Casimir inequalities for a spin-(1, ½, ½, 1) Heisenberg strip with four sites, one triangle and one hexagon per cell

Each cell n ∈ ℤ has spins aₙ, bₙ, cₙ and dₙ of lengths 1, ½, ½ and 1 (ħ = 1), and

H = Σₙ [aₙ·bₙ + bₙ·dₙ + aₙ·dₙ + bₙ·bₙ₊₁ + cₙ·aₙ₊₁ + dₙ·cₙ₊₁].

Bound the ground-state energy per cell, e, in exact rationals by adding angular momenta.

Bounds and percentage ranges are rounded outwards (lower ends down, upper ends up), but a fraction's decimal after ≈ is rounded to the nearest. The gap and percentages come from the printed bounds.

Averaged over n, let x = ⟨aₙ·bₙ + bₙ·dₙ⟩/2, y = ⟨aₙ·dₙ⟩, z = ⟨bₙ·bₙ₊₁⟩ and u = ⟨cₙ·aₙ₊₁ + dₙ·cₙ₊₁⟩/2, so that e = 2x + y + z + 2u. A block here is two groups of spins, with one coupling inside each and one between them. The pairs in a group of total length A add up to [A(A + 1) − Σs(s + 1)]/2, and groups of lengths A ≥ B have a scalar product in [−B(A + 1), AB]. A block's lowest level, averaged over its images under the lattice's symmetries, is a linear inequality on the means, and a linear program combines these.

Single bonds give x ≥ −1, y ≥ −2, z ≥ −3/4 and u ≥ −1, so e ≥ −2 − 2 − 3/4 − 2 = −27/4 = −6.75.

Blocks of three spins:
- (a₁ + b₁ + d₁)² ≥ 3/4 (spin ½ or more) puts its three pairs' sum at or above (3/4 − 2×2 − 3/4)/2, so 2x + y ≥ −2 (the last optimum had −4).
- b₂·(b₁ + b₃) ≥ −½×(1 + 1), so z ≥ −1/2 (was −3/4).
- c₂·(d₁ + a₃) ≥ −½×(2 + 1), so u ≥ −3/4 (was −1).
Then e = (2x + y) + z + 2u ≥ −2 − 1/2 − 3/2 = −4. An optimal point is x = −1/8, y = −7/4, z = −1/2, u = −3/4. Such blocks of four, five or six gain nothing in x, y, z and u alone.

Bring in the uncoupled p = ⟨bₙ·aₙ₊₁ + dₙ·bₙ₊₁⟩/2, q = ⟨aₙ·bₙ₊₁ + bₙ·dₙ₊₁⟩/2 and r = ⟨bₙ·bₙ₊₂⟩, which must cancel in the end:
- With b₁ + a₂ + d₂ + b₃ of length 0, 1, 2 or 3, 4 b₂·(b₁ + a₂ + d₂ + b₃) + b₁·a₂ + b₁·d₂ + b₁·b₃ + a₂·d₂ + a₂·b₃ + d₂·b₃ is at least 0 − 11/4 = −11/4, −4 − 7/4 = −23/4, −6 + 1/4 = −23/4 or −8 + 13/4 = −19/4, so 8x + y + 8z + 2p + 2q + r ≥ −23/4.
- a₂·(c₁ + d₂) ≥ −1×(3/2 + 1), so y + u ≥ −5/2.
- With a₁ + d₁ of length 0, 1 or 2, −2 b₂·(a₁ + d₁) + a₁·d₁ is at least 0 − 2 = −2, −1 − 1 = −2 or −2 + 1 = −1, so y − 2p − 2q ≥ −2.
- b₁·b₃ ≤ ½×½, so r ≤ 1/4.
Then e = (1/2)(2x + y) + (1/8)(8x + y + 8z + 2p + 2q + r) + (1/4)(y + u) + (1/8)(y − 2p − 2q) + (7/4)u − (1/8)r ≥ −1 − 23/32 − 5/8 − 1/4 − 21/16 − 1/32 = −63/16 = −3.9375. An optimal point is x = −1/8, y = −7/4, z = −7/16, u = −3/4, p = −5/32, q = 9/32, r = 1/4.

Bring in the uncoupled t = ⟨aₙ·cₙ₊₁ + cₙ·dₙ₊₁⟩/2, which must cancel in the end:
- With a₂ + d₂ of length 0, 1 or 2, 2 (a₂ + d₂)·(c₁ + b₂ + c₃) + 5 a₂·d₂ is at least 0 − 10 = −10, −5 − 5 = −10 or −9 + 5 = −4, so 4x + 5y + 4u + 4t ≥ −10.
- c₁·d₂ ≤ ½×1, so t ≤ 1/2.
Then e = (1/3)(2x + y) + (1/8)(8x + y + 8z + 2p + 2q + r) + (1/12)(4x + 5y + 4u + 4t) + (1/8)(y − 2p − 2q) + (5/3)u − (1/8)r − (1/3)t ≥ −2/3 − 23/32 − 5/6 − 1/4 − 5/4 − 1/32 − 1/6 = −47/12 ≈ −3.9167. An optimal point is x = −1/6, y = −5/3, z = −5/12, u = −3/4, p = 7/24, q = −1/8, r = 1/4, t = 1/2.

All two-group blocks of up to six among nine consecutive spins (ordered a₁, b₁, c₁, d₁, a₂, …), with 21 unknowns, give e ≥ −203/52 ≈ −3.9038 from 8 inequalities, a separate certificate that is not printed. The uncoupled p, q, r and t were picked with hindsight, by trying subsets of the means in this program's certificate.

From above, take products of blocks in which two groups at full length are coupled to their least total spin. The projection theorem gives the moments, and a bond between blocks has their product. Periods of 1 and 2 cells were searched.
- Single spins, repeated every two cells: point a₁, b₁, a₂, c₂, d₂ up and c₁, d₁, b₂ down. Then x = (1/2 − 3×1/2)/4 = −1/4, y = (−1 + 1)/2 = 0, z = −1/4 and u = (−3×1/2 + 1/2)/4 = −1/4, so e ≤ −5/4 = −1.25.
- Pairs, repeated every two cells: couple a₁ with d₁ to a singlet, so that ⟨a₁·d₁⟩ = −2; likewise a₂ with d₂; couple b₁ with b₂ to a singlet, so that ⟨b₁·b₂⟩ = −3/4; point c₁, c₂ up. Then x = 0, y = −2, z = (−3/4 + 0)/2 = −3/8 and u = 0, so e ≤ −19/8 = −2.375.
- Up to five spins, repeated every cell: couple c₁ + d₂ (spin 3/2) with a₂ + b₂ (spin 3/2) to a singlet, so that, for example, ⟨c₁·b₂⟩ = −5/12, ⟨a₂·d₂⟩ = −5/3 and ⟨c₁·a₂⟩ = −5/6. Then x = (1/2 − 5/6)/2 = −1/6, y = −5/3, z = 0 and u = (−5/6 + 0)/2 = −5/12, so e ≤ −17/6 ≈ −2.8333.

Numerically, weighted clusters of 10 spins certify e ≥ −3.789 (0.2 s for the best cluster tried), and a matrix-product state of bond dimension 32 certifies e ≤ −3.485 (1 s). The gap between the rational bounds −203/52 (from all two-group blocks) and −17/6 is 1.07, about 31% of |e| ≈ 3.485. By the numerical bounds, the rational lower bound's own error is 10 to 40% of that gap.

The matrix-product state has x = −0.1286, y = −1.5136, z = −0.3780, u = −0.6686, p = 0.0774, q = 0.0436, r = 0.1552 and t = 0.3420 (uncertified). Its excess over −47/12, which includes its own error, is the sum of each inequality's slack times its multiplier:

inequality | slack | multiplier | product
2x + y ≥ −2 | 0.2292 | 1/3 | 0.0764
8x + y + 8z + 2p + 2q + r ≥ −23/4 | 0.5808 | 1/8 | 0.0726
4x + 5y + 4u + 4t ≥ −10 | 0.6112 | 1/12 | 0.0509
y − 2p − 2q ≥ −2 | 0.2444 | 1/8 | 0.0306
u ≥ −3/4 | 0.0814 | 5/3 | 0.1357
r ≤ 1/4 | 0.0948 | 1/8 | 0.0119
t ≤ 1/2 | 0.1580 | 1/3 | 0.0527

These products, from the rounded means, add up to 0.4308.